Magnetization steps of spins 1/2 on a heptagonal antiprism

All 14 sites have spin s = 1/2. H = Σ J Sᵢ·Sⱼ over 28 bonds:
J = 4 on 1–8, 1–9, 2–9, 2–10, 3–10, 3–11, 4–11, 4–12, 5–12, 5–13, 6–13, 6–14, 7–8, 7–14
J = 1 on 1–2, 1–7, 2–3, 3–4, 4–5, 5–6, 6–7, 8–9, 8–14, 9–10, 10–11, 11–12, 12–13, 13–14
Bound the lowest energy E(S) of each total spin. With M the total Sᶻ, which M are provably the ground state's in H − hM?

Bounds on E(S) are rounded outwards (lower ones down, upper ones up). Gaps, steps and percentages come from the printed numbers.

The polarized state has E(7) = 14×0.25 + 14×1 = 17.5. A magnon Σ uᵢS⁻ᵢ lowers this by ε if εuᵢ = Σⱼ J sⱼ(uᵢ − uⱼ). Here Σⱼ J sⱼ is 5 on every site, which leads to ε(ε − 8)(ε³ − (27/2)ε² + (97/2)ε − 239/8)²(ε³ − (35/2)ε² + (189/2)ε − 1183/8)² = 0. The largest ε is 8. Magnons are bosons whose hard cores and SᶻSᶻ repulsion (J > 0) only raise the energy, so E(7 − k) ≥ 17.5 − 8k, and ε is the saturation field. A mode with this ε has u = 1 on {1…7} and −1 on {8…14}.

For S = 2, split H − 4M into solvable pieces and their symmetry images, whose minima add up to a lower bound. S(A) sums the spins on the sites A, and a ⊗ b → c gives the sizes of two spins and of their sum. M′ is a piece's own M:
  2 S₁·S₈ − 2M′ is least at 1/2 ⊗ 1/2 → 0: 2×(−0.75) − 2×0 = −1.5 [14 images]
  0.5 S(1,2,9)² is least at spin 1/2: 0.5×0.75 = 0.375 [14 images]
Bonds in several pieces get their full J: 2 + 2×1 = 4 on 1–8 (and bonds equivalent by symmetry). The pieces' fields total 2×2 = 4 on every site. Subtract the squares' s(s+1) terms, 15.75. The sum is −14×1.5 + 14×0.375 − 15.75 = −31.5, so at M = S, E(S) ≥ −31.5 + 4S.

A moment bound minimizes ⟨H⟩ requiring only ⟨O†O⟩ ≥ 0 for spin polynomials O of a given degree (at degree 3, scalars and vectors on connected sites), and that S² acts as S(S+1) in the moments used. From degree 2 it also uses two facts about a sector's lowest state: ⟨[H, Sᵢ·Sⱼ×Sₖ]⟩ = 0, and ⟨[O, [H, O]]⟩ ≥ 0 for O = Σ c Sᵢ·Sⱼ. At S = 2 the sizes are 7 (<0.1 s), 145 (0.2 s) and 624 (0.9 s) moments. Certified bounds on E(S), with the pieces retuned for each S:
S | multiplets | magnons ≥ | pieces ≥ | degree 1 ≥ | degree 2 ≥ | degree 3 ≥ | trial ≤
6 | 13 | 9.500 | 9.000 | −7.501 | 8.954 | 9.481 | 9.500
5 | 77 | 1.500 | 0.500 | −14.358 | 0.520 | 1.432 | 1.523
4 | 273 | −6.500 | −8.000 | −20.072 | −7.108 | −6.306 | −6.214
3 | 637 | −14.500 | −16.500 | −24.643 | −13.911 | −13.270 | −13.107
2 | 1001 | −22.500 | −23.500 | −28.072 | −18.991 | −18.510 | −18.368
1 | 1001 | −30.500 | −24.500 | −30.358 | −21.746 | −21.608 | −21.552
0 | 429 | −38.500 | −24.500 | −31.501 | −22.613 | −22.606 | −22.605

Relative to the spectrum's width, about 17.5 + 22.605 = 40.105, the worst gaps to the trial energies are 40% for magnons (at S = 0), 13% for pieces (at S = 2), 42% for degree 1 (at S = 6), 2.5% for degree 2 (at S = 5) and 0.41% for degree 3 (at S = 3).

M = S is lowest wherever its trial energy − hS is below the lower bound − hS′ of every other spin S′. That proves these steps below saturation:
  M = 0 between h = 0 and −21.608 + 22.605 = 0.997
  M = 1 between h = −21.552 + 22.606 = 1.054 and −18.51 + 21.552 = 3.042
  M = 2 between h = −18.368 + 21.608 = 3.24 and −13.27 + 18.368 = 5.098
  M = 3 between h = −13.107 + 18.51 = 5.403 and −6.306 + 13.107 = 6.801
  M = 4 between h = −6.214 + 13.27 = 7.056 and 1.5 + 6.214 = 7.714
  M = 5 between h = 1.523 + 6.306 = 7.829 and 9.5 − 1.523 = 7.977
The widest of these, at 1/7 of the full M, spans 25% of the saturation field. The table leaves M = 6 undecided.